Frustrating spins 1 on a triangular trapezohedron

All 8 sites have spin s = 1. H = Σ J Sᵢ·Sⱼ over 12 bonds:
J = 3 on 1–7, 2–8, 3–7, 4–8, 5–7, 6–8
J = −1 on 1–6, 2–3, 3–4, 5–6
J = x on 1–2, 4–5
As x rises from 0, bound the first point x* at which the ground state's total spin changes.

Bounds are rounded outwards (lower ones down, upper ones up), and the intercepts and slopes of the states' lines are rounded up. Percentages come from the printed bounds.

Write H = A + xB. For x ≤ 0, Lieb–Mattis applies to the sublattices {1…6} and {7,8}, of spins 6×1 = 6 and 2×1 = 2, so S = 4. Let E be the lowest energy with S = 4, and F that of the other 8 sectors. Certified diagonalization (<0.1 s) gives, at x = 0:
S | multiplets | energy ≥ | slope ⟨B⟩ ≤
0 | 91 | −20.043 | −2.551
1 | 232 | −20.817 | −2.165
2 | 280 | −22.598 | −1.878
3 | 238 | −25.053 | −0.381
4 | 154 | −27.367 | 1.719
5 | 76 | −18.744 | 1.879
6 | 28 | −9.536 | 1.804
7 | 7 | 1.999 | 2.001
The one sector left out has energy ≥ 13.999.

Split B into solvable pieces:
  S₁·S₂ ≥ −1×(1 + 1) = −2; likewise S₄·S₅
So B ≥ −2×2 = −4. By Weyl, F ≥ −25.053 − 4x while E's state at x = 0 gives E ≤ −27.366 + 1.719x, so x* ≥ 2.313/5.719 ≥ 0.404.

E and F are concave, so they lie above their chords and below their states' lines ⟨A⟩ + x⟨B⟩. The spin holds while one of E's lines is under F's chords, and has changed once one of F's lines is under E's chords. A coarse scan first finds the spin changed at x = 1.5, so start there.
x = 1.5: E ≥ −24.947 with line −27.149 + 1.469x, and F ≥ −25.845 (S = 3) with line −24.809 − 0.69x.
  −27.149 + 1.469x minus F's chord is −2.096 at 0 and 0.8995 at 1.5, so x* ≥ 1.5×2.096/2.9955 ≥ 1.049.
  −24.809 − 0.69x minus E's chord is 2.558 at 0 and −0.897 at 1.5, so x* ≤ 1.5×2.558/3.455 ≤ 1.111.
x = 1.08: E ≥ −25.585 with line −27.274 + 1.566x, and F ≥ −25.577 (S = 3) with line −24.937 − 0.591x.
  [0, 1.08] is safe: at worst, at 1.08, −25.582 < −25.577.
  −27.274 + 1.566x minus F's chord is −0.00572 at 1.08 and 0.92 at 1.5, so x* ≥ 1.08 + 0.42×0.00572/0.92572 ≥ 1.0825.
  −24.937 − 0.591x minus E's chord is 0.00972 at 1.08 and −0.8765 at 1.5, so x* ≤ 1.08 + 0.42×0.00972/0.88622 ≤ 1.0847.

So 1.0825 ≤ x* ≤ 1.0847. The width is 0.20% of the lower end, and Weyl's bound reached 37% of that end. To first order in x, S = 3 would cross at (−25.053 + 27.367)/(1.719 + 0.381) ≈ 1.10. Classical spins start to cant near 1.00. Further diagonalization finds a ground state with S = 3 at x = 1.09 and 1.5; S = 2 at x = 2; S = 1 at x = 3; S = 0 at x = 5 and 10.